Raising a lower bound with T1 and T2 operators, a few at a time: 5 electrons in 5 orbitals of CH₂=CHCH₂···CH₃···H with C1 1.75 Å from C5 and 1.76 Å from H13

The reacting complex CH₂=CHCH₂···CH₃···H, with C1 1.75 Å from C5 and 1.76 Å from H13, in a straight line. Bond lengths in Å: C5–H8 1.09. We keep 5 electrons in 5 localized ROHF/6-31G orbitals of the doublet, and freeze the other 28. Filled in the mean field: 1 = σ(C5–H8), 2 = σ(C1–C5). Half filled: 3 = s(H13). Empty: 4 = σ*(C1–C5), 5 = σ*(C5–H8).

Let a_p and b_p remove an up and a down electron from orbital p, and E_pq = a_p†a_q + b_p†b_q. Then H = Σ h_pq E_pq + ½ Σ (pq|rs) (E_pq E_rs − δ_qr E_ps) is defined by these rounded integrals, with h_pq = h_qp and (pq|rs) = (qp|rs) = (rs|pq). Any others are set to zero. That can drop small repulsion integrals. With that and the rounding, this H is only a model of the active space. Energies are in millihartree.
h11 = −2232, h22 = −2089, h33 = −1172, h44 = −1462, h55 = −1360, h12 = −131, h13 = −13, h14 = 59, h15 = −157, h23 = −96, h24 = 131, h25 = −43, h34 = 163, h35 = −15, h45 = 33
(11|11) = 681, (11|22) = 376, (11|33) = 157, (11|44) = 381, (11|55) = 633, (22|22) = 566, (22|33) = 239, (22|44) = 545, (22|55) = 380, (33|33) = 572, (33|44) = 254, (33|55) = 157, (44|44) = 569, (44|55) = 388, (55|55) = 635
(12|12) = 17, (14|14) = 18, (15|15) = 158, (23|23) = 29, (24|24) = 145, (25|25) = 16, (34|34) = 27, (45|45) = 19
(11|12) = 19, (11|13) = −6, (11|14) = −8, (11|23) = 55, (11|24) = −97, (11|25) = 24, (11|34) = −54, (11|35) = 8, (11|45) = −13, (22|12) = 23, (22|13) = 7, (22|14) = −26, (22|15) = 80, (22|23) = 59, (22|24) = 5, (22|25) = 5, (22|34) = −44, (22|45) = −7, (33|13) = 10, (33|14) = −6, (33|15) = 14, (33|23) = −69, (33|24) = 29, (33|34) = 70, (44|12) = 17, (44|13) = 5, (44|14) = −22, (44|15) = 88, (44|23) = 52, (44|24) = 19, (44|34) = −39, (44|45) = −4, (55|12) = 13, (55|13) = −6, (55|14) = −4, (55|15) = −9, (55|23) = 57, (55|24) = −102, (55|25) = 17, (55|34) = −55, (55|35) = 7, (55|45) = −6
(12|13) = 5, (12|14) = −16, (12|15) = 9, (12|23) = 5, (12|24) = −7, (12|25) = 14, (12|35) = 4, (12|45) = −14, (13|14) = −6, (13|15) = 4, (13|25) = 4, (13|45) = −5, (14|15) = −7, (14|25) = −13, (14|35) = −4, (14|45) = 16, (15|23) = 18, (15|24) = −41, (15|25) = −5, (15|34) = −18, (15|35) = −5, (15|45) = 6, (23|24) = −26, (23|34) = −25, (24|34) = 30, (25|35) = 5, (25|45) = −16, (35|45) = −6

E₀ is the lowest energy of this finite-basis H for 5 electrons with total spin 1/2. ⟨H⟩ is linear in the moments γ_pq = ⟨E_pq⟩ and Γ(pq|rs) = ⟨E_pq E_rs⟩ − δ_qr γ_ps, the spin-free one- and two-electron reduced density matrices (RDMs). As H is real, we can take the state to be real, with γ_pq = γ_qp and Γ(pq|rs) = Γ(rs|pq) = Γ(qp|sr). Minimizing ⟨H⟩ over all values of the moments that meet a chosen set of necessary conditions is a semidefinite program, and gives a lower bound (the variational 2-RDM method, or bootstrap).

Our operators are the excitations E_pq, the triplet excitations M_pq = √6 b_p†a_q, the singlet pairs S_pq = b_q a_p + b_p a_q, the triplet pairs T_pq = √6 a_q a_p, the hole pairs S† and T†, and c_p = √2 a_p and c†. The square roots only clear fractions. Averaging a state over all directions of its spin leaves γ and Γ unchanged, so we always do so, for trial states too. Then γ and Γ determine the averages of our operators' products, through ⟨a_p†a_q⟩ = γ_pq/2, ⟨a_p†b_r†b_s a_q⟩ = [2Γ(pq|rs) + Γ(ps|rq)]/6 and ⟨a_p†a_r†a_s a_q⟩ = [Γ(pq|rs) − Γ(ps|rq)]/6, and the same with a and b exchanged.

The N-representability conditions that we impose are:
- Sum rules, two for the number of electrons and one for the total spin: Σ γ_pp = 5, Σ_r Γ(pq|rr) = 4γ_pq and Σ Γ(pq|qp) = −4.
- The square O†O has ⟨O†O⟩ ≥ 0 for every real combination O of the operators in a chosen basis, so that their moment matrix ⟨A†B⟩ is positive semidefinite. It has a block for each type of operator, and the constant 1 counts as type E. Complete blocks give the P (S, T), Q (S†, T†) and G (E, M) conditions.

For a cubic operator O, the three-body terms cancel in the anticommutator {O†, O} = O†O + OO†, which we take as its square. So ⟨{O†, O}⟩ ≥ 0 is one more condition on the same moments (Erdahl). Cubic operators in the basis get blocks of their own, with entries ⟨{A†, B}⟩. The blocks Ec and Ma hold the products E_pq c_r (spin 1/2) and M_pq a_r (spin 3/2), and if complete they give the T2 condition. Sc and Ta hold S_pq c_r (spin 1/2) and T_pq a_r (spin 3/2), and give T1. Not all are independent, as S_pq c_r + S_qr c_p + S_rp c_q = 0. As in the T2′ condition, block Ec can also take linear operators L′ and L″, through ⟨(O + L′)†(O + L′) + (O + L″)(O + L″)†⟩ ≥ 0.

This H is small enough to diagonalize, so we do that first. To make a trial state, we take the main kets of the exact lowest state, and optimize and round their amplitudes. This trial state, which we don't normalize, gives an upper bound. In its kets, pq creates the singlet pair a_p†b_q† + a_q†b_p†, pp creates a_p†b_p†, and a lone p creates a_p†.
ψ = 1000|11 22 3⟩ − 113|11 44 3⟩ − 91|22 55 3⟩ − 49|11 34 2⟩ + 29|11 44 2⟩ − 28|11 33 4⟩ − 23|11 24 3⟩ − 13|12 45 3⟩ + 11|44 55 3⟩ − 9|11 22 4⟩ + 9|11 33 2⟩ + 9|15 24 3⟩ − 8|22 44 3⟩ − 7|11 55 3⟩ − 7|12 55 3⟩ + 7|15 33 2⟩ − 6|12 44 3⟩ + 6|15 22 4⟩ − 5|12 33 5⟩ − 5|22 45 1⟩ + 5|34 55 2⟩ − 4|13 22 4⟩ − 4|22 33 4⟩ − 4|22 55 1⟩ + 3|11 22 5⟩ + 3|11 55 2⟩ − 3|12 33 4⟩ − 3|15 22 3⟩ + 3|22 45 3⟩ + 3|33 55 4⟩ − 3|44 55 2⟩ + 2|22 33 5⟩ + 2|24 55 3⟩
Its energy is U ≈ −6371.894, and its correlation energy, counted from its first ket, is 38. The orbitals hold 1.98, 1.97, 1.00, 0.03 and 0.02 electrons. By the gap we mean U minus the lower bound, and by a gain or loss a rise or fall of the lower bound. We also use E₀ to judge our progress and decide when to stop.

We start with every linear and quadratic operator in the basis. The bound is then −6374.677.

At each step we look for single operators or small groups that would rule out the current minimizer, and shortlist them, mainly by cheap estimates that use ψ. We try each candidate by solving again, and keep the one that raises the bound most per operator. Those that we show or work through are picked afterwards: the winner, and a sample that favours large gains and violations. Choices are made before rounding, and ties or very near ties are broken arbitrarily. Gains, losses and computed bounds follow from the rounded gaps, so a very small gain or loss shows as zero. Moments, matrix entries, weights and other diagnostics are each rounded from unrounded values, so they can disagree in the last digits, or show as zero when small. Numbers are computed in floating point unless they are called proved. Proved bounds are rounded outwards, and the windows between them come from the printed numbers, as do percentages. By the minimizer we mean the optimal moments, taken near their analytic centre if they aren't unique.

In tables, O combines the new operators, and perhaps some already in the basis, so that its square has a negative average at the minimizer.

Step 1, showing only what we keep:
step | gap | add | O | ⟨{O†, O}⟩ | in ψ | gain
1 | 2.783 | T23a4 | T23a4 | −0.016 | 0.0017 | 0.217

The dual solution is a certificate: it writes ⟨H⟩ as the bound plus nonnegative terms, such as weighted squares. A term's slack is its value in ψ, so the slacks add up to the gap and show where the bound, or ψ, falls short. In a tight certificate, an operator's square can therefore have a large weight only if the operator nearly annihilates ψ. A certificate's split into squares isn't unique, so squares that we quote in different places can come from different splits.

Step 2. The gap is 2.566. We try 23 candidates, and show 6.
Terms with most slack, taking at most one from each block: the square of M24 + 0.29 M15 − 0.23 M44 + 0.21 M11 + … with weight 115 has 0.5; the square of E11 + 0.98 E55 − 0.49 E45 − 1.86 + … with weight 101 has 0.44.
The off-diagonal moments that lower the minimizer's energy most, relative to ψ, are γ34 = −0.022 (−0.015 in ψ; coefficient 326 in ⟨H⟩, counting every term with this moment), Γ(11|23) = −0.050 (−0.029 in ψ; coefficient 110 in ⟨H⟩), Γ(24|24) = −0.234 (−0.222 in ψ; coefficient 145 in ⟨H⟩) and Γ(23|34) = 0.109 (0.079 in ψ; coefficient −50 in ⟨H⟩).
Gains from some candidates: E32c2, E32c4, E34c2 and E34c4 → 0.320; M41a5, M51a4 and M52a5 → 0.121; S22c5 and S24c1 → 0.146; S35c1 → 0.003; T12a4 → 0.012; T13a4 → 0.008.
A larger group can help where its members can't. So when progress is slow, we may also add many of a block's operators at once, and repeatedly drop those that the certificate needs least. Of the groups along the way that are small enough for one step (never over 14) and keep over 15% of the gain that the pruning starts with, we take the one that gains most per operator. Blocks that are hardly violated or lack fewer than four operators are left out. A dash means that the operators added gain too little to be worth pruning, or that pruning left no such group. In block Ec the pruning starts from only 64 of the missing operators.
block | lowest eigenvalue if complete | missing operators | gain from all | group left by pruning | its gain | per operator
Ec | −0.030 | 135 | 2.480 | E22c3, E23c2, E23c4, E24c3, E42c3, E43c2, E43c4, E44c3 | 0.420 | 0.053
Ma | −0.020 | 50 | 1.644 | M12a5, M21a5, M22a3, M22a4, M23a4, M31a5, M32a3, M33a4, M41a5, M42a3, M42a4, M43a4, M51a4 | 0.727 | 0.056
Sc | −0.033 | 50 | 2.225 | S22c3, S23c4, S34c2, S44c3 | 0.519 | 0.130
Ta | −0.0049 | 9 | 0.097 | – | – | –
We keep S22c3, S23c4, S34c2 and S44c3.

Step 3. The gap is 2.047. We try 69 candidates, and show 6.
Gains from some candidates: E35c1 → 0.006; M42a5 and M51a5 → 0.073; S13c2 → 0.003; S25c3 → 0.006; T12a5 → 0.010; T13a5 → 0.060.
We again add many operators at once and prune them. In block Ec the pruning starts from only 64 of the missing operators.
block | lowest eigenvalue if complete | missing operators | gain from all | group left by pruning | its gain | per operator
Ec | −0.019 | 135 | 1.961 | E11c3, E13c1, E25c1, E41c5, E53c5, E55c3 | 0.111 | 0.019
Ma | −0.015 | 50 | 1.141 | M11a5, M21a4, M42a5, M51a5 | 0.197 | 0.049
Sc | −0.025 | 46 | 1.706 | S11c3, S13c5, S14c5, S22c4, S33c4, S35c1, S44c2, S45c1, S55c2 | 0.668 | 0.074
Ta | −0.0048 | 9 | 0.241 | T12a5, T13a5, T14a5 | 0.140 | 0.047
We keep S11c3, S13c5, S14c5, S22c4, S33c4, S35c1, S44c2, S45c1 and S55c2.

Steps 4 to 7, showing only what we keep:
step | gap | add | O | ⟨{O†, O}⟩ | in ψ | gain
4 | 1.379 | S25c1 | S25c1 | −0.0030 | 0.00051 | 0.121
5 | 1.258 | S12c5 | S12c5 − S25c1 − 0.6 S22c4 | −0.0039 | 0.0075 | 0.071
6 | 1.187 | S11c4 | S12c5 − 0.6 S25c1 − 0.2 S11c4 | −0.0035 | 0.0025 | 0.084
7 | 1.103 | S34c5 | S13c5 − 0.6 S35c1 + 0.06 S34c5 | −0.0032 | 0.0071 | 0.064

If a square averages to −v at the minimizer, forcing it up to zero should raise the bound by about kv²/2, where k is its stiffness. A new operator often gains more than that, since it allows other squares too. One extra solve gives the stiffness of every square: 1/k = gᵀ(∇²Φ)⁻¹g, where g is the gradient of that average with respect to the independent moments, and Φ = −μ Σ log det is the interior-point solver's barrier, summed over the blocks and scalar inequalities, at the central path's point with μ = gap/200.

Step 8. The gap is 1.039. We try 45 candidates, and show 9.
Slack in each block or other part of the certificate, leaving out any that rounds to zero: E 0.50, M 0.10, S 0.04, S† 0.07, T 0.03, Sc 0.30.
Terms with most slack: the square of E11 + 0.99 E55 + 0.27 E21 − 1.8 + … with weight 178 has 0.22; the square of S45c1 − 0.7 S13c5 + 0.56 S44c2 − 0.48 S35c1 + … with weight 31 has 0.08; the square of M24 − 0.16 M55 − 0.11 M42 − 0.1 M44 + … with weight 61 has 0.06.
Off the diagonal, the energy is lowered most by Γ(24|24) = −0.229 (−0.222 in ψ; coefficient 145 in ⟨H⟩), γ34 = −0.0178 (−0.0151 in ψ; coefficient 326 in ⟨H⟩), Γ(11|23) = −0.037 (−0.029 in ψ; coefficient 110 in ⟨H⟩) and Γ(11|25) = −0.017 (0.000 in ψ; coefficient 48 in ⟨H⟩).
add | lowest eigenvector of the enlarged matrix | eigenvalue −v | eigenvector's square in ψ | k | kv²/2 | gain
S11c5 | 0.9 S11c5 − 0.3 S12c5 − 0.2 S14c5 + 0.2 S22c4 + … | −0.0020 | 0.0013 | 12000 | 0.024 | 0.035
S22c1 | 0.5 S25c1 + 0.5 S44c2 − 0.5 S22c4 + 0.008 S22c1 + … | −0.00042 | 0.0011 | 100000 | 0.009 | 0.016
S24c5 | 0.6 S24c5 + 0.4 S14c5 + 0.4 S13c5 − 0.3 S34c2 + … | −0.0037 | 0.0032 | 2900 | 0.020 | 0.045
S24c5, S44c1 | 0.7 S24c5 + 0.4 S13c5 + 0.3 S14c5 − 0.3 S35c1 + … | −0.0065 | 0.0015 | 2700 | 0.057 | 0.087
S33c1 | 0.5 S35c1 − 0.5 S33c1 − 0.4 S34c2 + 0.3 S25c1 + … | −0.0064 | 0.0030 | 780 | 0.016 | 0.049
S33c2 | 0.7 S34c2 + 0.6 S33c2 − 0.4 S23c4 − 0.3 S44c2 + … | −0.0027 | 0.00093 | 7000 | 0.026 | 0.039
S33c5 | 0.6 S33c5 + 0.5 S13c5 − 0.4 S35c1 + 0.3 S23c4 + … | −0.0062 | 0.0040 | 580 | 0.011 | 0.019
S45c2 | 0.6 S45c1 + 0.4 S45c2 + 0.4 S35c1 − 0.3 S13c5 + … | −0.0030 | 0.0031 | 6700 | 0.030 | 0.056
T13a5 | 0.9 T23a4 − 0.4 T13a5 | −0.00071 | 0.00085 | 60000 | 0.015 | 0.012
We keep S45c2, which takes three electrons from σ(C1–C5), σ*(C1–C5) and σ*(C5–H8). Since S45c2 takes an electron from the nearly empty σ*(C5–H8), and its adjoint puts an electron into the nearly full σ(C1–C5), both nearly annihilate ψ, and its square averages to only 0.011 there. The new certificate has S45c2 in the square of S45c1 − 0.46 S13c5 − 0.29 S44c2 − 0.27 S14c5 + 0.25 S45c2 + …, with weight 30, and its cross terms with S45c2 supply 19 of the coefficient 34 of Γ(12|44) in ⟨H⟩.

Step 9. The gap is 0.983. We try 43 candidates, and show 14.
(a) For A = S11c5 and B = S34c5,
⟨{A†, A}⟩ = 8 − 8γ11 − 4γ55 + 4Γ(11|11) + 4Γ(11|55) = −0.0005
⟨{A†, B}⟩ = 4Γ(13|14) = 0.035, ⟨{B†, B}⟩ = 4 − 2γ33 − 2γ44 − 2γ55 + 2Γ(33|44) + Γ(33|55) + 2Γ(34|43) + Γ(44|55) = 1.96
So O = A − 0.02B has ⟨{O†, O}⟩ = −0.0011, against 0.0014 in ψ.
Adding S11c5 would give the enlarged matrix the lowest eigenvalue −0.0025, whose eigenvector's square has stiffness 9300, which suggests a gain of 0.029. It gains 0.046.
(b) The minimizer has Γ(11|35) = 0.011 (0.006 in ψ; coefficient 16 in ⟨H⟩) and Γ(33|35) = 0.0017 (0.0000 in ψ; coefficient 0 in ⟨H⟩). For A = S35c1, B = S33c1 and C = S13c5,
⟨{A†, A}⟩ = 4 − 2γ11 − 2γ33 − 2γ55 + Γ(11|33) + Γ(11|55) + 2Γ(33|55) + 2Γ(35|53) = 0.0024
⟨{A†, B}⟩ = −4γ35 + 2Γ(11|35) + 4Γ(33|35) = 0.0074, ⟨{B†, B}⟩ = 8 − 4γ11 − 8γ33 + 4Γ(11|33) + 4Γ(33|33) = 0.013
⟨{A†, C}⟩ = −2 + γ11 + γ33 + γ55 − Γ(11|33) − Γ(13|31) + Γ(15|51) − Γ(33|55) − Γ(35|53) = 0.0005, ⟨{B†, C}⟩ = 2γ35 + 2Γ(13|51) − 2Γ(33|35) = −0.0032, ⟨{C†, C}⟩ = 4 − 2γ11 − 2γ33 − 2γ55 + 2Γ(11|33) + Γ(11|55) + 2Γ(13|31) + Γ(33|55) = 0.003
So O = A − 0.6B − 0.5C has ⟨{O†, O}⟩ = −0.0035, against 0.0058 in ψ.
Adding S33c1 would give eigenvalue −0.0045 and stiffness 850, so we expect 0.009. It gains 0.026.
(c) The minimizer has γ13 = 0.0028 (0.0008 in ψ; coefficient −26 in ⟨H⟩). For A = S13c5 and B = S33c5,
⟨{A†, A}⟩ = 4 − 2γ11 − 2γ33 − 2γ55 + 2Γ(11|33) + Γ(11|55) + 2Γ(13|31) + Γ(33|55) = 0.003
⟨{A†, B}⟩ = −4γ13 + 4Γ(13|33) + 2Γ(13|55) = −0.0088, ⟨{B†, B}⟩ = 8 − 8γ33 − 4γ55 + 4Γ(33|33) + 4Γ(33|55) = 0.006
So O = A + 0.8B has ⟨{O†, O}⟩ = −0.0072, against 0.0066 in ψ.
Adding S33c5 would give eigenvalue −0.0066 and stiffness 470, so we expect 0.010. It gains 0.012.
Gains from other candidates: S13c4 → 0.027; S13c4, S24c1 and S25c3 → 0.058; S14c3 and S25c3 → 0.032; S22c5 → 0.007; S23c1 → 0.012; S34c1 → 0.029; S44c5 → 0.041; S55c1 → 0.018; S55c3 → 0.042; T12a4 → 0.004; T13a5 → 0.011.
We keep S11c5, which takes three electrons from σ(C5–H8) and σ*(C5–H8). Since S11c5 takes an electron from the nearly empty σ*(C5–H8), and its adjoint puts an electron into the nearly full σ(C5–H8), both nearly annihilate ψ, and its square averages to only 0.0012 there. The new certificate has S11c5 in the square of S11c5 + 0.62 S22c4 − 0.46 S12c5 + 0.38 S23c4 + …, with weight 24.

Step 10. The gap is 0.937. We try 40 candidates, and show 8.
The minimizer has Γ(34|53) = −0.008 (0.000 in ψ; coefficient 0 in ⟨H⟩) and γ44 = 0.0347 (0.0330 in ψ). For A = S34c2, B = S35c2, C = S22c3 and D = S44c3,
⟨{A†, A}⟩ = 4 − 2γ22 − 2γ33 − 2γ44 + Γ(22|33) + Γ(22|44) + 2Γ(33|44) + 2Γ(34|43) = 0.0149
⟨{A†, B}⟩ = −2γ45 + Γ(22|45) + 2Γ(33|45) + 2Γ(34|53) = −0.0160, ⟨{B†, B}⟩ = 4 − 2γ22 − 2γ33 − 2γ55 + Γ(22|33) + Γ(22|55) + 2Γ(33|55) + 2Γ(35|53) = 0.047
⟨{A†, C}⟩ = 2γ24 − 2Γ(22|24) − 2Γ(23|34) − 2Γ(24|33) = −0.179, ⟨{B†, C}⟩ = 2γ25 − 2Γ(22|25) − 2Γ(23|35) − 2Γ(25|33) = 0.01, ⟨{C†, C}⟩ = 8 − 8γ22 − 4γ33 + 4Γ(22|22) + 4Γ(22|33) = 3.97
⟨{A†, D}⟩ = 2γ24 + 2Γ(23|34) − 2Γ(24|44) = 0.179, ⟨{B†, D}⟩ = −2Γ(24|54) = 0.00, ⟨{C†, D}⟩ = 4Γ(24|24) = −0.91, ⟨{D†, D}⟩ = 8 − 4γ33 − 8γ44 + 4Γ(33|44) + 4Γ(44|44) = 3.97
So O = A + 0.3B + 0.04C − 0.04D has ⟨{O†, O}⟩ = −0.0033, against 0.0063 in ψ.
Adding S35c2 would give eigenvalue −0.0060 and stiffness 420, so we expect 0.008. It gains 0.033.
Other candidates:
add | eigenvector | −v | in ψ | k | kv²/2 | gain
S13c2 | 0.7 S44c2 − 0.4 S34c2 − 0.3 S13c5 − 0.022 S13c2 + … | −0.00073 | 0.0018 | 19000 | 0.005 | 0.015
S14c3 | 0.5 S13c5 − 0.5 S35c1 + 0.4 S34c2 + 0.3 S14c3 + … | −0.0044 | 0.0044 | 1400 | 0.014 | 0.029
S33c1 | 0.6 S35c1 − 0.5 S33c1 − 0.3 S34c2 − 0.3 S13c5 + … | −0.0053 | 0.0031 | 750 | 0.011 | 0.025
S33c5 | 0.6 S13c5 + 0.6 S33c5 − 0.4 S35c1 − 0.2 S23c4 + … | −0.0066 | 0.0035 | 510 | 0.011 | 0.018
S44c5 | 0.7 S11c5 − 0.5 S12c5 + 0.3 S25c1 + 0.017 S44c5 + … | −0.0022 | 0.00069 | 26000 | 0.063 | 0.084
S55c3 | 0.8 S12c5 − 0.4 S25c1 + 0.3 S35c1 − 0.017 S55c3 + … | −0.0010 | 0.0017 | 49000 | 0.025 | 0.035
T12a4, T14a5, T24a5 | 0.8 T23a4 − 0.5 T14a5 − 0.3 T24a5 + 0.2 T12a4 | −0.0025 | 0.0023 | 3400 | 0.011 | 0.012
We keep S44c5, which takes three electrons from σ*(C1–C5) and σ*(C5–H8).

Step 11. The gap is 0.853. We try 33 candidates, and show 10.
The minimizer has γ12 = 0.0054 (0.0030 in ψ; coefficient −262 in ⟨H⟩) and γ44 = 0.0344 (0.0330 in ψ). For A = S45c1, B = S45c2, C = S55c2 and D = S44c1,
⟨{A†, A}⟩ = 4 − 2γ11 − 2γ44 − 2γ55 + Γ(11|44) + Γ(11|55) + 2Γ(44|55) + 2Γ(45|54) = 0.00694
⟨{A†, B}⟩ = −2γ12 + Γ(12|44) + Γ(12|55) = −0.00345, ⟨{B†, B}⟩ = 4 − 2γ22 − 2γ44 − 2γ55 + Γ(22|44) + Γ(22|55) + 2Γ(44|55) + 2Γ(45|54) = 0.0118
⟨{A†, C}⟩ = 2Γ(12|45) = 0.0313, ⟨{B†, C}⟩ = −4γ45 + 2Γ(22|45) + 4Γ(45|55) = −0.0053, ⟨{C†, C}⟩ = 8 − 4γ22 − 8γ55 + 4Γ(22|55) + 4Γ(55|55) = 0.185
⟨{A†, D}⟩ = −4γ45 + 2Γ(11|45) + 4Γ(44|45) = 0.0052, ⟨{B†, D}⟩ = 2Γ(12|45) = 0.0313, ⟨{C†, D}⟩ = 0, ⟨{D†, D}⟩ = 8 − 4γ11 − 8γ44 + 4Γ(11|44) + 4Γ(44|44) = 0.169
So O = A + 0.6B − 0.15C − 0.13D has ⟨{O†, O}⟩ = −0.00060, against 0.0026 in ψ.
Adding S44c1 would give eigenvalue −0.0018 and stiffness 14000, so we expect 0.023. It gains 0.047.
Other candidates:
add | eigenvector | −v | in ψ | k | kv²/2 | gain
S13c4, S14c2, S24c1 | 0.6 S34c2 − 0.4 S23c4 + 0.4 S24c1 − 0.4 S14c2 + … | −0.010 | 0.0047 | 420 | 0.021 | 0.062
S13c4, S24c1 | 0.6 S23c4 − 0.5 S24c1 − 0.5 S34c2 + 0.3 S13c4 + … | −0.0085 | 0.0045 | 500 | 0.018 | 0.048
S14c2 | 0.6 S14c2 − 0.6 S34c2 − 0.2 S44c2 + 0.2 S22c4 + … | −0.0062 | 0.0034 | 840 | 0.016 | 0.032
S14c3 | 0.5 S13c5 + 0.5 S34c2 − 0.5 S23c4 + 0.3 S14c3 + … | −0.0035 | 0.0038 | 1700 | 0.010 | 0.025
S24c5 | 0.5 S24c5 + 0.5 S14c5 − 0.4 S33c4 + 0.3 S13c5 + … | −0.0020 | 0.0014 | 2900 | 0.006 | 0.020
S25c4 | 0.5 S25c4 − 0.4 S14c5 + 0.4 S33c4 + 0.3 S23c4 + … | −0.0021 | 0.0015 | 2400 | 0.005 | 0.020
S33c5 | 0.6 S13c5 + 0.6 S33c5 − 0.4 S35c1 + 0.1 S14c5 + … | −0.0057 | 0.0039 | 530 | 0.009 | 0.018
S34c1 | 0.6 S35c1 − 0.5 S33c4 − 0.3 S23c4 + 0.3 S34c1 + … | −0.0036 | 0.0060 | 1000 | 0.006 | 0.017
T14a5, T24a5 | 0.8 T14a5 − 0.5 T23a4 + 0.4 T24a5 | −0.0019 | 0.0016 | 5700 | 0.010 | 0.012
We keep S44c1, which takes three electrons from σ(C5–H8) and σ*(C1–C5).

Step 12. The gap is 0.806. We try 32 candidates, and show 12.
(a) The minimizer has γ13 = 0.0038 (0.0008 in ψ; coefficient −26 in ⟨H⟩). For A = S13c5 and B = S33c5,
⟨{A†, A}⟩ = 4 − 2γ11 − 2γ33 − 2γ55 + 2Γ(11|33) + Γ(11|55) + 2Γ(13|31) + Γ(33|55) = 0.003
⟨{A†, B}⟩ = −4γ13 + 4Γ(13|33) + 2Γ(13|55) = −0.0082, ⟨{B†, B}⟩ = 8 − 8γ33 − 4γ55 + 4Γ(33|33) + 4Γ(33|55) = 0.005
So O = A + 0.9B has ⟨{O†, O}⟩ = −0.0077, against 0.0080 in ψ.
Adding S33c5 would give eigenvalue −0.0068 and stiffness 460, so we expect 0.011. It gains 0.017.
(b) The minimizer has Γ(12|23) = −0.008 (−0.001 in ψ; coefficient 10 in ⟨H⟩) and Γ(14|43) = 0.004 (0.000 in ψ; coefficient 0 in ⟨H⟩). For A = S34c2, B = S24c1, C = S22c3 and D = S44c3,
⟨{A†, A}⟩ = 4 − 2γ22 − 2γ33 − 2γ44 + Γ(22|33) + Γ(22|44) + 2Γ(33|44) + 2Γ(34|43) = 0.0149
⟨{A†, B}⟩ = γ13 + Γ(12|23) − Γ(13|44) − Γ(14|43) = −0.0063, ⟨{B†, B}⟩ = 4 − 2γ11 − 2γ22 − 2γ44 + Γ(11|22) + Γ(11|44) + 2Γ(22|44) + 2Γ(24|42) = 0.0047
⟨{A†, C}⟩ = 2γ24 − 2Γ(22|24) − 2Γ(23|34) − 2Γ(24|33) = −0.180, ⟨{B†, C}⟩ = 2Γ(13|42) = 0.001, ⟨{C†, C}⟩ = 8 − 8γ22 − 4γ33 + 4Γ(22|22) + 4Γ(22|33) = 3.97
⟨{A†, D}⟩ = 2γ24 + 2Γ(23|34) − 2Γ(24|44) = 0.181, ⟨{B†, D}⟩ = 2Γ(13|24) = −0.001, ⟨{C†, D}⟩ = 4Γ(24|24) = −0.91, ⟨{D†, D}⟩ = 8 − 4γ33 − 8γ44 + 4Γ(33|44) + 4Γ(44|44) = 3.97
So O = A + 0.8B + 0.04C − 0.04D has ⟨{O†, O}⟩ = −0.0053, against 0.0057 in ψ.
Adding S24c1 would give eigenvalue −0.0067 and stiffness 1200, so we expect 0.027. It gains 0.047.
(c) The minimizer has γ44 = 0.0344 (0.0330 in ψ) and γ12 = 0.0051 (0.0030 in ψ; coefficient −262 in ⟨H⟩). For A = T14a5 and B = T24a5,
⟨{A†, A}⟩ = 6 − 3γ11 − 3γ44 − 3γ55 + Γ(11|44) + Γ(11|55) − Γ(14|41) − Γ(15|51) + Γ(44|55) − Γ(45|54) = 0.00096
⟨{A†, B}⟩ = −3γ12 + Γ(12|44) + Γ(12|55) − Γ(14|42) − Γ(15|52) = −0.0042, ⟨{B†, B}⟩ = 6 − 3γ22 − 3γ44 − 3γ55 + Γ(22|44) + Γ(22|55) − Γ(24|42) − Γ(25|52) + Γ(44|55) − Γ(45|54) = 0.0119
So O = A + 0.3B has ⟨{O†, O}⟩ = −0.00049, against 0.00065 in ψ.
Adding T14a5 and T24a5 would give eigenvalue −0.0012 and stiffness 7300, so we expect 0.005. They gain 0.006, though neither helps alone.
Gains from other candidates: S13c2 → 0.020; S13c4 → 0.027; S13c4, S14c2 and S24c1 → 0.080; S14c2 → 0.044; S14c2, S24c1 and S35c2 → 0.079; S22c1 → 0.028; S33c1 → 0.026; S35c2 → 0.021; S55c3 → 0.038.
We keep S24c1, which takes three electrons from σ(C5–H8), σ(C1–C5) and σ*(C1–C5).

Step 13. The gap is 0.759. We try 30 candidates, and show 7.
Slack by part: E 0.31, M 0.06, S 0.03, S† 0.04, Sc 0.32.
Terms with most slack: the square of E11 + E55 − 0.76 E15 − 2.19 + … with weight 156 has 0.11; the square of S35c1 − 0.94 S34c2 − 0.91 S13c5 + 0.89 S23c4 + … with weight 23 has 0.09.
(a) The minimizer has γ12 = 0.0047 (0.0030 in ψ; coefficient −262 in ⟨H⟩) and γ44 = 0.0343 (0.0330 in ψ). For A = S14c5, B = S24c5 and C = S44c1,
⟨{A†, A}⟩ = 4 − 2γ11 − 2γ44 − 2γ55 + 2Γ(11|44) + Γ(11|55) + 2Γ(14|41) + Γ(44|55) = 0.0005
⟨{A†, B}⟩ = −2γ12 + 2Γ(12|44) + Γ(12|55) + 2Γ(14|42) = −0.0013, ⟨{B†, B}⟩ = 4 − 2γ22 − 2γ44 − 2γ55 + 2Γ(22|44) + Γ(22|55) + 2Γ(24|42) + Γ(44|55) = 0.0050
⟨{A†, C}⟩ = 2γ45 + 2Γ(14|51) − 2Γ(44|45) = −0.0015, ⟨{B†, C}⟩ = 2Γ(15|42) = −0.0274, ⟨{C†, C}⟩ = 8 − 4γ11 − 8γ44 + 4Γ(11|44) + 4Γ(44|44) = 0.171
So O = A + B + 0.2C has ⟨{O†, O}⟩ = −0.0018, against 0.0022 in ψ.
Adding S24c5 would give eigenvalue −0.0030 and stiffness 2600, so we expect 0.012. It gains 0.021.
(b) The minimizer has Γ(22|55) = 0.0332 (0.0346 in ψ) and γ55 = 0.0192 (0.0186 in ψ). For A = S12c5, B = S11c4, C = S55c3 and D = S44c5,
⟨{A†, A}⟩ = 4 − 2γ11 − 2γ22 − 2γ55 + 2Γ(11|22) + Γ(11|55) + 2Γ(12|21) + Γ(22|55) = 0.00638
⟨{A†, B}⟩ = 2Γ(12|45) = 0.03111, ⟨{B†, B}⟩ = 8 − 8γ11 − 4γ44 + 4Γ(11|11) + 4Γ(11|44) = 0.1866
⟨{A†, C}⟩ = −2Γ(13|25) − 2Γ(15|23) = 0.0660, ⟨{B†, C}⟩ = 0, ⟨{C†, C}⟩ = 8 − 4γ33 − 8γ55 + 4Γ(33|55) + 4Γ(55|55) = 3.99
⟨{A†, D}⟩ = 4Γ(14|24) = 0.050, ⟨{B†, D}⟩ = −4Γ(14|15) = −0.038, ⟨{C†, D}⟩ = −4Γ(34|54) = 0.00, ⟨{D†, D}⟩ = 8 − 8γ44 − 4γ55 + 4Γ(44|44) + 4Γ(44|55) = 7.78
So O = A − 0.17B − 0.02C − 0.007D has ⟨{O†, O}⟩ = −0.00026, against 0.0017 in ψ.
Adding S55c3 would give eigenvalue −0.0011 and stiffness 48000, so we expect 0.029. It gains 0.033.
Gains from other candidates: S13c4 → 0.017; S14c2 → 0.017; S22c1 → 0.029; S33c1 → 0.030; T12a4, T14a5 and T24a5 → 0.014.
We keep S55c3, which takes three electrons from s(H13) and σ*(C5–H8).

Step 14. The gap is 0.726. We try 29 candidates.
As a check, we then solve for each operator not yet in block Sc, with these gains: S11c2 → 0.009; S12c3 → 0.014; S12c4 → 0.016; S13c2 → 0.022; S13c4 → 0.016; S14c2 → 0.016; S14c3 → 0.018; S15c2 → 0.000; S15c3 → 0.000; S15c4 → 0.000; S22c1 → 0.033; S22c5 → 0.021; S23c1 → 0.007; S23c5 → 0.010; S24c3 → 0.000; S24c5 → 0.022; S25c3 → 0.020; S25c4 → 0.022; S33c1 → 0.029; S33c2 → 0.024; S33c5 → 0.009; S34c1 → 0.013; S35c2 → 0.016; S35c4 → 0.007; S45c3 → 0.007; S55c1 → 0.024; S55c4 → 0.015.
The best of these is also the best of our candidates. We keep S22c1, which takes three electrons from σ(C5–H8) and σ(C1–C5).

Step 15. The gap is 0.693. We try 27 candidates, and show 6.
add | eigenvector | −v | in ψ | k | kv²/2 | gain
S23c5 | 0.6 S12c5 + 0.4 S34c2 − 0.4 S13c5 − 0.2 S23c5 + … | −0.00092 | 0.0029 | 4000 | 0.002 | 0.009
S33c1 | 0.5 S33c1 − 0.5 S35c1 + 0.3 S25c1 − 0.3 S24c1 + … | −0.0045 | 0.0020 | 820 | 0.008 | 0.027
S33c2 | 0.6 S33c2 + 0.5 S34c2 − 0.4 S44c2 + 0.3 S45c2 + … | −0.0014 | 0.0011 | 8200 | 0.008 | 0.027
S35c2 | 0.8 S34c2 − 0.4 S23c4 + 0.3 S25c1 + 0.3 S35c2 + … | −0.0025 | 0.0034 | 640 | 0.002 | 0.013
S55c1 | 0.7 S55c1 − 0.5 S45c1 − 0.4 S44c2 + 0.2 S14c5 + … | −0.0012 | 0.00063 | 21000 | 0.015 | 0.031
T12a4, T14a5, T24a5 | 0.8 T14a5 − 0.5 T23a4 + 0.3 T24a5 − 0.2 T12a4 | −0.0015 | 0.0014 | 7400 | 0.008 | 0.009
We keep S55c1, which takes three electrons from σ(C5–H8) and σ*(C5–H8). The new certificate has S55c1 in the square of S44c2 − 0.86 S22c4 − 0.72 S55c1 + 0.49 S45c1 + …, with weight 25.

Step 16. The gap is 0.662. We try 28 candidates, and show 8.
add | eigenvector | −v | in ψ | k | kv²/2 | gain
S11c2 | 0.8 S55c1 − 0.4 S35c1 − 0.2 S12c5 + 0.018 S11c2 + … | −0.0011 | 0.00080 | 40000 | 0.024 | 0.040
S13c4 | 0.7 S33c4 + 0.4 S23c4 + 0.3 S22c4 + 0.2 S13c4 + … | −0.0027 | 0.0035 | 1300 | 0.005 | 0.015
S13c4, S33c5 | 0.6 S33c4 − 0.4 S33c5 − 0.4 S13c5 + 0.4 S23c4 + … | −0.0046 | 0.0035 | 540 | 0.006 | 0.025
S14c2 | 0.5 S22c4 − 0.5 S23c4 + 0.4 S14c2 + 0.4 S34c2 + … | −0.0012 | 0.0018 | 4100 | 0.003 | 0.017
S24c5 | 0.7 S24c5 + 0.4 S13c5 − 0.3 S33c4 + 0.2 S14c5 + … | −0.0022 | 0.00093 | 2900 | 0.007 | 0.012
S33c1 | 0.5 S33c1 + 0.4 S25c1 − 0.4 S35c1 − 0.4 S24c1 + … | −0.0026 | 0.0015 | 1300 | 0.004 | 0.024
S33c5 | 0.5 S13c5 + 0.4 S33c5 − 0.4 S35c1 + 0.4 S34c2 + … | −0.0021 | 0.0020 | 1000 | 0.002 | 0.008
T12a4, T14a5, T24a5 | 0.7 T14a5 − 0.6 T23a4 − 0.3 T12a4 + 0.2 T24a5 | −0.0014 | 0.0013 | 6800 | 0.007 | 0.008
We keep S11c2, which takes three electrons from σ(C5–H8) and σ(C1–C5).

Step 17. The gap is 0.622. We try 27 candidates, and show 7.
add | eigenvector | −v | in ψ | k | kv²/2 | gain
S13c4 | 0.7 S33c4 + 0.4 S23c4 + 0.3 S13c4 − 0.3 S34c2 + … | −0.0039 | 0.0047 | 970 | 0.007 | 0.023
S14c3 | 0.6 S33c4 − 0.4 S13c5 + 0.4 S35c1 − 0.3 S14c3 + … | −0.0031 | 0.0033 | 1800 | 0.009 | 0.024
S25c3 | 0.5 S25c1 − 0.4 S23c4 + 0.4 S34c2 − 0.2 S25c3 + … | −0.0023 | 0.0024 | 2700 | 0.007 | 0.032
S33c1 | 0.6 S35c1 − 0.5 S33c1 + 0.3 S24c1 − 0.3 S13c5 + … | −0.0033 | 0.0023 | 630 | 0.003 | 0.021
S55c4 | 0.6 S11c5 + 0.4 S12c5 + 0.3 S13c5 + 0.01 S55c4 + … | −0.00043 | 0.00091 | 160000 | 0.015 | 0.022
T12a4 | 0.9 T23a4 + 0.4 T12a4 | −0.00033 | 0.0022 | 3100 | <0.001 | 0.001
T12a4, T14a5, T24a5 | 0.7 T23a4 − 0.6 T14a5 + 0.3 T12a4 − 0.3 T24a5 | −0.0015 | 0.0018 | 4600 | 0.005 | 0.007
We keep S25c3, which takes three electrons from σ(C1–C5), s(H13) and σ*(C5–H8).

Step 18. The gap is 0.590. We try 26 candidates, and show 9.
add | eigenvector | −v | in ψ | k | kv²/2 | gain
S12c4 | 0.5 S22c4 − 0.4 S44c2 + 0.4 S34c2 − 0.3 S12c4 + … | −0.00079 | 0.0015 | 9100 | 0.003 | 0.013
S22c5 | 0.6 S12c5 − 0.4 S25c1 − 0.4 S24c1 − 0.2 S22c5 + … | −0.0013 | 0.00088 | 18000 | 0.015 | 0.024
S24c5 | 0.7 S24c5 + 0.4 S13c5 − 0.3 S33c4 − 0.3 S35c1 + … | −0.0020 | 0.00077 | 2700 | 0.005 | 0.011
S25c4 | 0.6 S25c4 − 0.4 S13c5 + 0.4 S33c4 + 0.4 S45c2 + … | −0.0016 | 0.00068 | 3500 | 0.004 | 0.011
S33c1 | 0.5 S25c1 + 0.5 S33c1 − 0.4 S24c1 − 0.3 S12c5 + … | −0.0020 | 0.0011 | 2100 | 0.004 | 0.017
S33c2 | 0.5 S34c2 + 0.5 S33c2 − 0.4 S44c2 − 0.3 S23c4 + … | −0.0011 | 0.00082 | 7500 | 0.005 | 0.017
S35c4 | 0.5 S23c4 − 0.4 S25c1 + 0.4 S12c5 − 0.01 S35c4 + … | −0.00014 | 0.00088 | 200000 | 0.002 | 0.005
S55c4 | 0.6 S11c5 + 0.4 S12c5 + 0.4 S13c5 + 0.01 S55c4 + … | −0.00045 | 0.00087 | 180000 | 0.018 | 0.023
T13a5, T14a5, T24a5 | 0.9 T14a5 − 0.3 T13a5 + 0.2 T24a5 + 0.09 T23a4 | −0.00033 | 0.00047 | 18000 | 0.001 | 0.001
We keep S22c5, which takes three electrons from σ(C1–C5) and σ*(C5–H8).

Step 19. The gap is 0.566. We try 23 candidates, and show 6.
Terms with most slack: the square of E24 − 0.85 E22 − 0.82 E44 + 2.95 + … with weight 189 has 0.10; the square of S13c5 + 0.83 S34c2 − 0.77 S35c1 − 0.65 S23c4 + … with weight 24 has 0.07.
add | eigenvector | −v | in ψ | k | kv²/2 | gain
S14c3 | 0.4 S33c4 + 0.4 S22c4 + 0.4 S24c1 − 0.1 S14c3 + … | −0.00040 | 0.00092 | 43000 | 0.003 | 0.008
S24c5 | 0.7 S24c5 + 0.5 S13c5 − 0.3 S35c1 − 0.3 S33c4 + … | −0.0017 | 0.00082 | 2700 | 0.004 | 0.011
S24c5, S33c1, S33c5, S34c1 | 0.6 S24c5 − 0.4 S33c5 − 0.3 S33c1 − 0.3 S23c4 + … | −0.0029 | 0.00057 | 1600 | 0.007 | 0.103
S25c4 | 0.6 S25c4 − 0.4 S13c5 + 0.4 S45c2 + 0.3 S35c1 + … | −0.0013 | 0.00071 | 3800 | 0.003 | 0.011
S33c2 | 0.6 S34c2 + 0.5 S33c2 − 0.4 S23c4 − 0.3 S44c2 + … | −0.0016 | 0.00076 | 7100 | 0.009 | 0.022
T12a4, T13a5, T14a5, T24a5 | 0.8 T14a5 − 0.5 T13a5 + 0.2 T24a5 − 0.1 T12a4 + … | −0.00038 | 0.00073 | 17000 | 0.001 | 0.001
We keep S24c5, S33c1, S33c5 and S34c1. The new certificate has S34c1 in the square of S24c5 − 0.5 S33c5 + 0.22 S44c1 − 0.18 S34c1 + …, with weight 68, and its cross terms with S34c1 supply −21 of the coefficient −78 of Γ(34|44) in ⟨H⟩.

Step 20. The gap is 0.463. We try 17 candidates, and show 10.
(a) The minimizer has Γ(22|34) = −0.0234 (−0.0209 in ψ; coefficient −88 in ⟨H⟩) and Γ(33|34) = −0.0050 (−0.0042 in ψ; coefficient 140 in ⟨H⟩). For A = S34c2, B = S33c2, C = S44c3 and D = S22c3,
⟨{A†, A}⟩ = 4 − 2γ22 − 2γ33 − 2γ44 + Γ(22|33) + Γ(22|44) + 2Γ(33|44) + 2Γ(34|43) = 0.0145
⟨{A†, B}⟩ = −4γ34 + 2Γ(22|34) + 4Γ(33|34) = −0.00047, ⟨{B†, B}⟩ = 8 − 4γ22 − 8γ33 + 4Γ(22|33) + 4Γ(33|33) = 0.0070
⟨{A†, C}⟩ = 2γ24 + 2Γ(23|34) − 2Γ(24|44) = 0.1782, ⟨{B†, C}⟩ = −4Γ(24|34) = 0.107, ⟨{C†, C}⟩ = 8 − 4γ33 − 8γ44 + 4Γ(33|44) + 4Γ(44|44) = 3.97
⟨{A†, D}⟩ = 2γ24 − 2Γ(22|24) − 2Γ(23|34) − 2Γ(24|33) = −0.178, ⟨{B†, D}⟩ = 4γ23 − 4Γ(22|23) − 4Γ(23|33) = 0.035, ⟨{C†, D}⟩ = 4Γ(24|24) = −0.90, ⟨{D†, D}⟩ = 8 − 8γ22 − 4γ33 + 4Γ(22|22) + 4Γ(22|33) = 3.97
So O = A + 0.8B − 0.06C + 0.02D has ⟨{O†, O}⟩ = −0.0014, against 0.0012 in ψ.
Adding S33c2 would give eigenvalue −0.0018 and stiffness 13000, so we expect 0.021. It gains 0.048.
(b) The minimizer has γ34 = −0.0166 (−0.0151 in ψ; coefficient 326 in ⟨H⟩) and Γ(11|24) = 0.0083 (0.0050 in ψ; coefficient −194 in ⟨H⟩). For A = T14a5, B = T13a5 and C = T12a5,
⟨{A†, A}⟩ = 6 − 3γ11 − 3γ44 − 3γ55 + Γ(11|44) + Γ(11|55) − Γ(14|41) − Γ(15|51) + Γ(44|55) − Γ(45|54) = 0.0009
⟨{A†, B}⟩ = −3γ34 + Γ(11|34) − Γ(13|41) + Γ(34|55) − Γ(35|54) = 0.00161, ⟨{B†, B}⟩ = 6 − 3γ11 − 3γ33 − 3γ55 + Γ(11|33) + Γ(11|55) − Γ(13|31) − Γ(15|51) + Γ(33|55) − Γ(35|53) = 0.0020
⟨{A†, C}⟩ = −3γ24 + Γ(11|24) − Γ(12|41) + Γ(24|55) − Γ(25|54) = 0.00028, ⟨{B†, C}⟩ = −3γ23 + Γ(11|23) − Γ(12|31) + Γ(23|55) − Γ(25|53) = −0.0004, ⟨{C†, C}⟩ = 6 − 3γ11 − 3γ22 − 3γ55 + Γ(11|22) + Γ(11|55) − Γ(12|21) − Γ(15|51) + Γ(22|55) − Γ(25|52) = 0.0004
So O = A − 0.8B − 0.7C has ⟨{O†, O}⟩ = −0.0010, against 0.00046 in ψ.
Adding T12a5, T13a5 and T14a5 would give eigenvalue −0.00047 and stiffness 58000, so we expect 0.006. They gain 0.008, though none of them helps alone.
Gains from other candidates: S12c4 → 0.013; S13c4 → 0.009; S14c2 → 0.013; S14c3 → 0.009; S23c1 → 0.012; S23c5 → 0.019; S35c2 → 0.019; S55c4 → 0.027.
We keep S33c2, which takes three electrons from σ(C1–C5) and s(H13).

Step 21. The gap is 0.415. We try 19 candidates, and show 9.
add | eigenvector | −v | in ψ | k | kv²/2 | gain
S12c4 | 0.5 S22c4 + 0.4 S34c2 − 0.4 S23c4 − 0.3 S12c4 + … | −0.00047 | 0.0010 | 17000 | 0.002 | 0.010
S13c2 | 0.6 S34c2 − 0.4 S23c4 − 0.4 S44c2 + 0.019 S13c2 + … | −0.00057 | 0.00081 | 53000 | 0.009 | 0.019
S14c2 | 0.5 S22c4 + 0.4 S34c2 − 0.4 S23c4 + 0.3 S14c2 + … | −0.00054 | 0.0013 | 13000 | 0.002 | 0.010
S23c5 | 0.6 S24c1 − 0.5 S24c5 − 0.4 S12c5 + 0.1 S23c5 + … | −0.00030 | 0.00036 | 400000 | 0.018 | 0.018
S35c2 | 0.6 S24c1 − 0.5 S24c5 − 0.4 S12c5 − 0.1 S35c2 + … | −0.00030 | 0.00035 | 420000 | 0.019 | 0.018
S45c3 | 0.4 S25c1 − 0.4 S12c5 − 0.4 S23c4 − 0.007 S45c3 + … | −0.000054 | 0.00046 | 580000 | 0.001 | 0.002
S55c4 | 0.6 S24c1 + 0.4 S11c5 + 0.4 S12c5 + 0.01 S55c4 + … | −0.00039 | 0.00047 | 250000 | 0.019 | 0.018
T12a5, T13a5, T14a5 | 0.8 T12a5 − 0.6 T14a5 + 0.3 T13a5 − 0.04 T23a4 | −0.00024 | 0.000045 | 110000 | 0.003 | 0.003
T12a5, T14a5 | 0.8 T12a5 − 0.6 T14a5 + 0.1 T23a4 | −0.000045 | 0.00014 | 88000 | <0.001 | 0.000
We keep S13c2, which takes three electrons from σ(C5–H8), σ(C1–C5) and s(H13).

Step 22. The gap is 0.396. We try 16 candidates.
As a check, we then solve for each operator not yet in block Sc, with these gains: S12c3 → 0.006; S12c4 → 0.006; S13c4 → 0.006; S14c2 → 0.006; S14c3 → 0.006; S15c2 → 0.000; S15c3 → 0.000; S15c4 → 0.000; S23c1 → 0.006; S23c5 → 0.017; S24c3 → 0.000; S25c4 → 0.000; S35c2 → 0.017; S35c4 → 0.002; S45c3 → 0.002; S55c4 → 0.017.
The best of these is also the best of our candidates. We keep S55c4, which takes three electrons from σ*(C1–C5) and σ*(C5–H8).

Step 23. The gap is 0.379. We try 16 candidates, and show 6.
Terms with most slack: the square of E15 + 0.34 E11 + 0.34 E55 − 1.1 + … with weight 396 has 0.06; the square of S35c1 − 0.84 S13c5 − 0.71 S34c2 + 0.63 S23c4 + … with weight 23 has 0.06.
add | eigenvector | −v | in ψ | k | kv²/2 | gain
S12c3 | 0.6 S45c1 − 0.4 S24c1 − 0.3 S12c5 + 0.012 S12c3 + … | −0.00012 | 0.00059 | 310000 | 0.002 | 0.004
S14c2 | 0.5 S34c2 − 0.5 S23c4 + 0.4 S22c4 + 0.2 S14c2 + … | −0.00026 | 0.00089 | 21000 | 0.001 | 0.005
S23c5 | 0.8 S24c1 − 0.3 S24c5 − 0.2 S12c5 + 0.1 S23c5 + … | −0.00031 | 0.00030 | 420000 | 0.020 | 0.020
S35c2 | 0.8 S24c1 − 0.3 S24c5 − 0.2 S12c5 − 0.1 S35c2 + … | −0.00031 | 0.00030 | 440000 | 0.021 | 0.020
T12a5, T13a5, T14a5 | 0.7 T14a5 − 0.7 T12a5 − 0.3 T13a5 + 0.03 T23a4 | −0.00027 | 0.000050 | 130000 | 0.005 | 0.005
T12a5, T14a5 | 0.7 T14a5 − 0.7 T12a5 − 0.1 T23a4 | −0.00012 | 0.00015 | 91000 | 0.001 | 0.001
We keep S23c5, which takes three electrons from σ(C1–C5), s(H13) and σ*(C5–H8).

Step 24. The gap is 0.359. We try 16 candidates, and show 6.
Slack by part: E 0.072, M 0.073, S 0.027, S† 0.025, Sc 0.162.
add | eigenvector | −v | in ψ | k | kv²/2 | gain
S12c4 | 0.6 S23c4 − 0.5 S34c2 − 0.3 S13c5 + 0.3 S12c4 + … | −0.00040 | 0.00087 | 13000 | 0.001 | 0.005
S13c4 | 0.6 S33c4 − 0.4 S44c2 − 0.3 S14c5 + 0.1 S13c4 + … | −0.00024 | 0.00053 | 80000 | 0.002 | 0.006
S14c2 | 0.6 S23c4 − 0.5 S34c2 − 0.3 S13c5 − 0.3 S14c2 + … | −0.00040 | 0.00094 | 13000 | 0.001 | 0.005
S14c3 | 0.6 S33c4 − 0.4 S44c2 − 0.3 S14c5 − 0.1 S14c3 + … | −0.00024 | 0.00052 | 80000 | 0.002 | 0.006
S23c1 | 0.6 S45c1 − 0.4 S12c5 − 0.4 S55c1 − 0.013 S23c1 + … | −0.00012 | 0.00038 | 260000 | 0.002 | 0.005
T12a5, T13a5, T14a5 | 0.7 T14a5 − 0.7 T12a5 − 0.2 T13a5 + 0.04 T23a4 | −0.00032 | 0.000054 | 130000 | 0.007 | 0.007
We keep S13c4, which takes three electrons from σ(C5–H8), s(H13) and σ*(C1–C5).

At step 24 we also tried adding many operators at once and pruning them, but got no better small group. With 38 operators added, the bound is −6372.247 and the gap is 0.353. We stop here, after trying one more step and undoing it, because its best candidate, S12c3, would gain only 0.004. Adding many operators at once and pruning them gives no better small group.

To judge what completing one block would gain, we can add up kv²/2 over the negative eigenvectors that it would have at the last minimizer:
block | lowest eigenvalue | Σ kv²/2 | gain
Ec | −0.0023 | 0.23 | 0.268
Ma | −0.0010 | 0.056 | 0.042
Sc | −0.00017 | 0.003 | 0.012
Ta | −0.00045 | 0.012 | 0.014
Completing every cubic block would leave a gap of 0.084.

The sum-of-squares certificate for the conditions that we chose, rounded to rational numbers and verified in exact arithmetic, proves E₀ ≥ −6372.248. These are some of its main squares:
weight | operator | slack
417 | E15 + 0.33 E11 + 0.33 E55 − 1.15 + … | 0.059
101 | M24 + 0.19 M14 − 0.11 M42 − 0.07 M55 + … | 0.047
78 | S24c1 − 0.71 S24c5 − 0.32 S33c1 + 0.19 S22c5 + … | 0.015
37 | S25c1 − 0.65 S45c1 − 0.45 S23c4 − 0.41 S12c5 + … | 0.022
27 | S44c2 − 0.56 S33c4 − 0.45 S22c4 − 0.36 S35c1 + … | 0.020
22 | S12c5 − 0.54 S45c1 − 0.48 S55c1 + 0.46 S35c1 + … | 0.017
The sum E11 + E55 counts the electrons in σ(C5–H8) and σ*(C5–H8) together, and that number fluctuates much less than its parts: its variance is 0.00080 in ψ, against 0.035 for E11 alone.
To see why M24 and M42 go together, note that M24|11 44 3⟩ = −M42|11 22 3⟩. These kets have amplitudes −113 and 1000 in ψ, so they cancel in M24 − 0.11 M42. Its square averages to 0.013 in ψ, against 0.088 for M24 alone.

With the trial state, we have proved −6372.248 ≤ E₀ ≤ −6371.894, a window of 0.354, or 0.93% of ψ's correlation energy. Our earlier diagonalization gave E₀ ≈ −6371.946, so the lower bound is off by 0.302 and the upper by 0.052.